¹⁴¹Sn in the f7/2–p3/2–p1/2–h9/2–f5/2 shell model with a contact force

¹⁴¹Sn is modelled as nine neutrons outside an inert ¹³²Sn core, in the finite basis of the orbits 1f7/2, 2p3/2, 2p1/2, 0h9/2 and 1f5/2 at ε = 0, 0.9, 1.4, 1.6 and 2 MeV. They interact only through the contact force −C b³ δ(r₁ − r₂), for oscillator orbitals of length b, with C = 80 MeV. Bound the ground-state energy E, the lowest of 982,293 levels.

Bounds are rounded outwards (lower ones down, upper ones up). Gaps come from the printed numbers, and each set of other percentages is rounded to sum to 100%, counting any unlisted rest.

Some diagonal elements of the interaction V, in MeV:
f7/2–f7/2, J = 0, 2, 4, 6: −2.76, −0.66, −0.32, −0.16
f7/2–p3/2, J = 2…5: −0.88, 0, −0.27, 0
f7/2–p1/2, J = 3, 4: 0, −0.38
p3/2–p3/2, J = 0, 2: −2.32, −0.46
p3/2–p1/2, J = 1, 2: 0, −0.93
p1/2–p1/2, J = 0: −1.16
Between J = 0 pairs in f7/2, p3/2, p1/2, h9/2, f5/2, V ≈ [−2.76, −1.21, −0.86, −1.52, −2.39; −1.21, −2.32, −1.64, −0.91, −1.05; −0.86, −1.64, −1.16, −0.64, −0.74; −1.52, −0.91, −0.64, −3.16, −1.31; −2.39, −1.05, −0.74, −1.31, −2.07].

Average over all determinants of (f7/2)⁸ (p3/2)¹. Pair counts times means of the unrounded V are 28·(−0.3947) for f7/2–f7/2 and 8·(−0.2144) for f7/2–p3/2. With Σε = 0.9, this centroid gives E ≤ −11.86.

H is the sum over 36 pairs of V + (ε₁ + ε₂)/8, whose lowest eigenvalues are at least −7.187 (J = 0), −2.622 (J = 2), −1.953 (J = 0) and −1.550 (J = 4). So E ≥ 36·(−7.187) ≥ −258.74. By Sasaki's bound one pair state holds at most (9 − 1)/2 = 4 pairs, so filling the multiplets gives E ≥ 4·(−7.187) + 20·(−2.622) + 4·(−1.953) + 8·(−1.550) ≥ −101.40.

Minimizing ⟨H⟩ over two-body density matrices that obey necessary conditions gives a lower bound. Coupled to good angular momentum, the matrix has 241 entries. D, Q and G require ⟨O†O⟩ ≥ 0 for O = aa, a†a† and a†a, and T1 and T2 require ⟨O†O + OO†⟩ ≥ 0 for a†a†a† and a†a†a, in blocks labelled by the rank of O. Where a row's optimum clearly violates a block not yet imposed, one is named.
conditions | blocks, largest size | E ≥ | gap | violated eigenvalue | time
D | 9, 11 | −258.73 | 2485% | G(1): −2.6 | 40 ms
DQ | 18, 11 | −258.73 | 2485% | G(1): −2.6 | 0.1 s
DG | 19, 20 | −25.10 | 39% | T2(7/2): −0.13 | 0.2 s
DQG | 28, 20 | −25.10 | 39% | T2(7/2): −0.13 | 0.4 s
+T1 | 40, 65 | −25.10 | 39% | T2(7/2): −0.13 | 4 s
+T2 | 53, 204 | −24.88 | 36% | – | 58 s
From above, Hartree–Fock (0.4 s) gives −11.94 and diagonalization (982,293 states, 190 s) gives −21.41. So −24.88 ≤ E ≤ −21.41 MeV, with the lower bound from the +T2 row, whose own certificate isn't printed. Gaps to that upper bound are shares of 9.55 MeV, the trial state's gain below the centroid.

In the trial state, the DQG certificate's squares make up its gap of 3.69 MeV (G 96%, D 4%). Of its 10 G blocks, these matter most. Listed, from unrounded values, are the lowest eigenvalue at the DQ optimum, the MeV lost if the block is dropped, its squares' value in the trial state, and the main transitions in its leading square.
block | eigenvalue | loss | value | transitions
(1) | −2.60 | 19 | 0.95 | 30% h9/2→h9/2, 23% f5/2→f7/2, 16% f5/2→f5/2
(3) | −2.60 | 5.3 | 1.01 | 38% h9/2→h9/2, 16% h9/2→f5/2, 10% f5/2→h9/2
(5) | −2.60 | 2.3 | 0.59 | 61% h9/2→h9/2, 19% h9/2→f5/2, 10% f5/2→h9/2
(2) | −2.59 | 0.028 | 0.43 | 13% p3/2→f7/2, 12% h9/2→f5/2, 12% f5/2→f7/2
(4) | −2.59 | 0.015 | 0.30 | 15% h9/2→p1/2, 15% f5/2→f7/2, 11% h9/2→f7/2

The orbits' occupations (uncertified), and the number of pairs in the fullest J = 0 state, with I the total spin:
optimum | f7/2 | p3/2 | p1/2 | h9/2 | f5/2 | pairs | ⟨I²⟩
DQ | 2.97 | 1.48 | 0.71 | 1.89 | 1.95 | 36.00 | −817.3
DQG | 4.20 | 1.50 | 0.59 | 1.35 | 1.36 | 3.15 | 0.0
+T1 | 4.20 | 1.50 | 0.59 | 1.35 | 1.36 | 3.15 | 0.0
+T2 | 4.05 | 1.48 | 0.62 | 1.44 | 1.41 | 3.20 | 0.03
Hartree–Fock | 7.93 | 0.60 | 0.05 | 0.001 | 0.42 | 0.98 | 6.6
diagonalization | 4.17 | 1.52 | 0.61 | 1.36 | 1.33 | 2.65 | 15.8
The +T2 optimum is still no state, as an odd number of nucleons has ⟨I²⟩ ≥ 3/4.

With ⟨H⟩ ≤ −21.41 added, the last rung proves that the lowest state has, on average, 1.56 to 6.73 nucleons in f7/2, 0.02 to 3.52 in p3/2, 0.00 to 1.93 in p1/2, 0.00 to 4.13 in h9/2 and 0.06 to 3.52 in f5/2. So f7/2 holds at least 1.27 fewer than the 8 of simple filling.